Is there a bond in the 3dσ state of NH⁷⁺?

An electron in ℝ³ has H = −½Δ − 7/r_A − 1/r_B in atomic units, with A and B fixed R apart. In ξ = (r_A+r_B)/R and η = (r_B−r_A)/R, the level that becomes 3d in the united atom, 3dσ, has axial angular momentum m = 0, no node in ξ and 2 nodes in η. With its energy E(R), does W = E + 7/R have a well, or dip under its limit at infinite R?

Bounds are rounded outwards (lower ones down, upper ones up), with distances after "good to" rounded up. The percentage and the limit on t come from the printed numbers, and are rounded down.

1sσ, 2pσ and 3dσ never cross, so at large R they end at −49/2 (n = 1 on A), −49/8 (n = 2 on A) and −49/18 (n = 3 on A), 3dσ with parabolic numbers n₁ = 0, n₂ = 2. There W ≈ −49/18 + 6/R − 9/(7R²) − 72/(49R³) (uncertified), which repels at long range through the charges 1 and 6 of the fragments.

With E = −2p²/R², 2r_Ar_B(H−E) is the sum of X = −∂(ξ²−1)∂ + p²(ξ²−1) − 8Rξ on ξ > 1 and Y = −∂(1−η²)∂ + p²(1−η²) − 6Rη on |η| < 1. X's lowest eigenvalue α and Y's third β grow with p and cancel at the level, so 3dσ lies above a trial energy exactly when α + β > 0 there. On Laguerre and Legendre series, X and Y are diagonal plus a sum of squares. Dropping the squares beyond a cut gives exact floors under α and β, and zeroing the coefficients beyond it gives ceilings. At R = 2, cuts at N Laguerre and L Legendre terms give:
N | L | W ≥ | W ≤ | above −49/18?
2 | 4 | −4.93 | 0.06 | undecided
2 | 6 | −0.47 | −0.28 | yes
2 | 8 | −0.33 | −0.30 | yes

By the virial theorem the product RE falls as R grows, with slope −⟨−½Δ⟩. So a floor under E at R keeps W ≥ −49/18 inwards as far as (RE + 7)/(−49/18). From R = 25:
E(25) ≥ −2.77, so RW ≥ 25×(−2.77) + 7 = −62.25, good to 22.9.
E(22.9) ≥ −2.77, so RW ≥ 22.9×(−2.77) + 7 = −56.433, good to 20.8.
E(20.8) ≥ −2.78, so RW ≥ 20.8×(−2.78) + 7 = −50.824, good to 18.7.
E(18.7) ≥ −2.78, so RW ≥ 18.7×(−2.78) + 7 = −44.986, good to 16.6.
E(16.6) ≥ −2.79, so RW ≥ 16.6×(−2.79) + 7 = −39.314, good to 14.5.
E(14.5) ≥ −2.8, so RW ≥ 14.5×(−2.8) + 7 = −33.6, good to 12.4.
E(12.4) ≥ −2.82, so RW ≥ 12.4×(−2.82) + 7 = −27.968, good to 10.3.
E(10.3) ≥ −2.84, so RW ≥ 10.3×(−2.84) + 7 = −22.252, good to 8.2.
E(8.2) ≥ −2.87, so RW ≥ 8.2×(−2.87) + 7 = −16.534, good to 6.1.
E(6.1) ≥ −2.93, so RW ≥ 6.1×(−2.93) + 7 = −10.873, good to 4.
E(4) ≥ −3.1, so RW ≥ 4×(−3.1) + 7 = −5.4, good to 2.
E(2) ≥ −3.81, so RW ≥ 2×(−3.81) + 7 = −0.62, good to 0.3.
E(0.3) ≥ −3.59, so RW ≥ 0.3×(−3.59) + 7 = 5.923, which isn't negative.
These 13 steps (0.1 s) prove W ≥ −49/18 for all R ≤ 25. They exclude neither a well above −49/18 nor one beyond 25. The 6/R alone would allow steps of 6/(49/18) ≈ 2.2; the first is 2.1, and the shortest but the last 1.7.

At R = 2, E ≤ −3.807 lies at least 1.08 under −49/18, which is at least 30.8% of the repulsion 7/2. Multiplying both charges by t and dividing R by t multiplies E by t² and the repulsion by t³, so 3dσ would dip under its limit for t < 0.308.